The 4dπ level of NC¹²⁺ at R = 4 bohr

An electron in ℝ³ has H = −½Δ − 7/r_A − 6/r_B in atomic units, with A and B fixed 4 apart. In ξ = (r_A+r_B)/4 and η = (r_B−r_A)/4, 4dπ has axial angular momentum m = 1, one node in ξ and one node in η. We enclose the 4dπ eigenvalue E.

Bounds are rounded outwards (lower ones down, upper ones up). Gaps and percentages come from the printed numbers, unless stated otherwise.

At R = 0 the level is the 4d state of charge 13, at −169/32. 3pπ and 4dπ never cross, so at large R they end at −49/18 (n = 3 on A) and −2 (n = 3 on B), 4dπ with parabolic numbers n₁ = 1, n₂ = 0.

With E = −(1/8)p², 2r_Ar_B(H−E) splits into
X = −∂(ξ²−1)∂ + 1/(ξ²−1) + p²(ξ²−1) − 52ξ on ξ > 1 and Y = −∂(1−η²)∂ + 1/(1−η²) + p²(1−η²) − 4η on |η| < 1.
Let α be X's second eigenvalue, and β Y's second. Both grow with p, and they cancel at the p of 4dπ. So any p and λ with α ≥ λ ≥ −β prove E ≥ −(1/8)p², and the reverse inequalities prove the reverse.

For a lower bound take p = 5.3 and λ = −21.7, and put ν = 52/2p = 260/53 and x = 10.6(ξ−1). Expand in Laguerre functions, f = √x e^(−x/2) Σ cₖLₖ⁽¹⁾(x), whose squared norms go as the binomials C(k+1,1). X is the diagonal 21.2(k+1) − ν(ν−1) − 52, plus D†D with D = x d/dx + x/2 − 207/53, minus 5.3/(x+21.2). D†D is a sum of squares that link neighbouring k. The last term is −1/4 plus more squares, since f²x/(x+21.2) is the minimum of (f−d)² + xd²/21.2 over a second series d with coefficients dₖ. Dropping the squares that reach k ≥ 3 can only lower X + 21.7. It leaves a diagonal tail ≥ 35.0 and this form, exact in the proof and rounded here:
−28.51c₀² − 14.62c₁² + 41.67c₂² + (3.406c₀ + 2c₁)² + 2(2.406c₁ + 3c₂)² + 0.25(c₀ − d₀)² + 0.5(c₁ − d₁)² + 0.75(c₂ − d₂)² + 0.02358(d₀ − d₁)² + 0.07075(d₁ − d₂)².
Gaussian elimination, here and below on the exact form, gives the pivots 0.274 (d₀), −16.9 (c₀), 0.592 (d₁), 3.76 (c₁), 0.811 (d₂), 4.75 (c₂). Each negative one counts an eigenvalue under λ, and with one negative pivot, α ≥ −21.7.

On series Σ (2l+1)uₗPₗ⁽¹⁾(η) of associated Legendre functions, Y − 21.7 has the form Σ C(l+1,2)[(2l+1)(l²+l−25.7)uₗ² + 4(l+2)(uₗ−uₗ₊₁)² + 28.09(l+2)(l+3)(uₗ−uₗ₊₂)²/(2l+3)]. Dropping the squares that reach l ≥ 8 leaves a tail ≥ 46.3 and this symmetric 7×7 band matrix:
l | diagonal | to l+1 | to l+2 | pivot
1 | 8.316 | −12 | −67.42 | 8.32
2 | 5.271 | −48 | −240.8 | −12.0
3 | 221.8 | −120 | −561.8 | 1428
4 | 1160 | −240 | −1073 | 544
5 | 3746 | −420 | −1815 | 2179
6 | 6614 | −672 | – | 3761
7 | 15213 | – | – | 13662
With one negative pivot, β ≥ 21.7 and E ≥ −(1/8)(5.3)² ≥ −3.512.

For an upper bound keep every square, but set the coefficients with k ≥ 3 or l ≥ 8 to zero, which can only raise α and β. At p = 5.25, λ = −22 and ν = 104/21, X + 22 gives
−28.82c₀² − 15.65c₁² + 39.53c₂² + (3.452c₀ + 2c₁)² + 2(2.452c₁ + 3c₂)² + 3(1.452c₂)² + 0.25(c₀ − d₀)² + 0.5(c₁ − d₁)² + 0.75(c₂ − d₂)² + 0.02381(d₀ − d₁)² + 0.07143(d₁ − d₂)² + 0.1429d₂²,
with pivots 0.274 (d₀), −16.9 (c₀), 0.593 (d₁), 3.27 (c₁), 0.955 (d₂), −1.87 (c₂), so α < −22. Y − 22 gives Σ C(l+1,2)[(2l+1)(l²+l−26)uₗ² + 4(l+2)(uₗ−uₗ₊₁)² + 27.5625(l+2)(l+3)(uₗ−uₗ₊₂)²/(2l+3)]:
l | diagonal | to l+1 | to l+2 | pivot
1 | 6.15 | −12 | −66.15 | 6.15
2 | −3.75 | −48 | −236.3 | −27.2
3 | 197.4 | −120 | −551.3 | 640
4 | 1109 | −240 | −1052 | 13.4
5 | 3652 | −420 | −1781 | −69155
6 | 9291 | −672 | – | 12163
7 | 20147 | – | – | 19613
With 2 negative pivots, β < 22 and E < −3.445.

Keeping N Laguerre and L Legendre terms, and tuning p, gives these bounds on E. The spreads are the distances between the two bounds on α, and on β, at the true p.
N | L | α spread | β spread | lower | upper | gap/(−E) | time
0 | 0 | – | – | −6.83 | none | – | 5 ms
3 | 3 | 0.1 | 14 | −4.98 | −3.34 | 47% | 6 ms
3 | 5 | 0.1 | 2 | −3.64 | −3.46 | 5.2% | 6 ms
3 | 7 | 0.1 | 0.04 | −3.487 | −3.471 | 0.46% | 9 ms
4 | 9 | 0.0001 | 0.0003 | −3.474453 | −3.474418 | 0.0010% | 10 ms
5 | 11 | 2×10⁻⁷ | 1×10⁻⁶ | −3.474422369 | −3.474422273 | 2.8×10⁻⁶% | 10 ms
The first row, with no squares, solves 8p + 26/p − 676/p² = 50.25. With long cuts but one whole group of squares omitted, the bound is −5.57 without p²(1−η²) (60% too low), −4.08 without 4(1−η) (17% too low), −4.01 without D†D (15% too low) and −3.4777 without the differences of the dₖ (0.094% too low).

Uncertified, the eigenfunctions of X and Y for 4dπ have ⟨ξ⟩ = 1.431, ⟨ξ²⟩ = 2.161, ⟨η⟩ = −0.735 and ⟨η²⟩ = 0.585. So ⟨1/r_A⟩ = (1/2)(1.431 − 0.735)/(2.161 − 0.585) = 0.221, ⟨1/r_B⟩ = (1/2)(1.431 + 0.735)/(2.161 − 0.585) = 0.687. Their unrounded values give ⟨−½Δ⟩ = 2.19 and, by the virial theorem, dE/dR = 0.32.

Going through the united atom's n = 4 shell, cuts that reach a gap of 0.01% before rounding give:
level | ξ, η nodes | p | N | L | E
4sσ | 3, 0 | 4.4 | 6 | 8 | [−2.4685, −2.4684]
4pσ | 2, 1 | 5.1 | 5 | 8 | [−3.2901, −3.2897]
4pπ | 2, 0 | 4.5 | 5 | 8 | [−2.5853, −2.5852]
4dσ | 1, 2 | 5.8 | 4 | 11 | [−4.2078, −4.2077]
4dπ | 1, 1 | 5.3 | 4 | 8 | [−3.4746, −3.4744]
4dδ | 1, 0 | 4.7 | 4 | 8 | [−2.7462, −2.7460]
4fσ | 0, 3 | 7.2 | 3 | 12 | [−6.5157, −6.5155]
4fπ | 0, 2 | 6.0 | 3 | 10 | [−4.5374, −4.5369]
4fδ | 0, 1 | 5.5 | 3 | 8 | [−3.7267, −3.7266]
4fφ | 0, 0 | 4.9 | 3 | 7 | [−2.9630, −2.9628]
This proves 4fσ < 4fπ < 4dσ < 4fδ < 4dπ < 4pσ < 4fφ < 4dδ < 4pπ < 4sσ.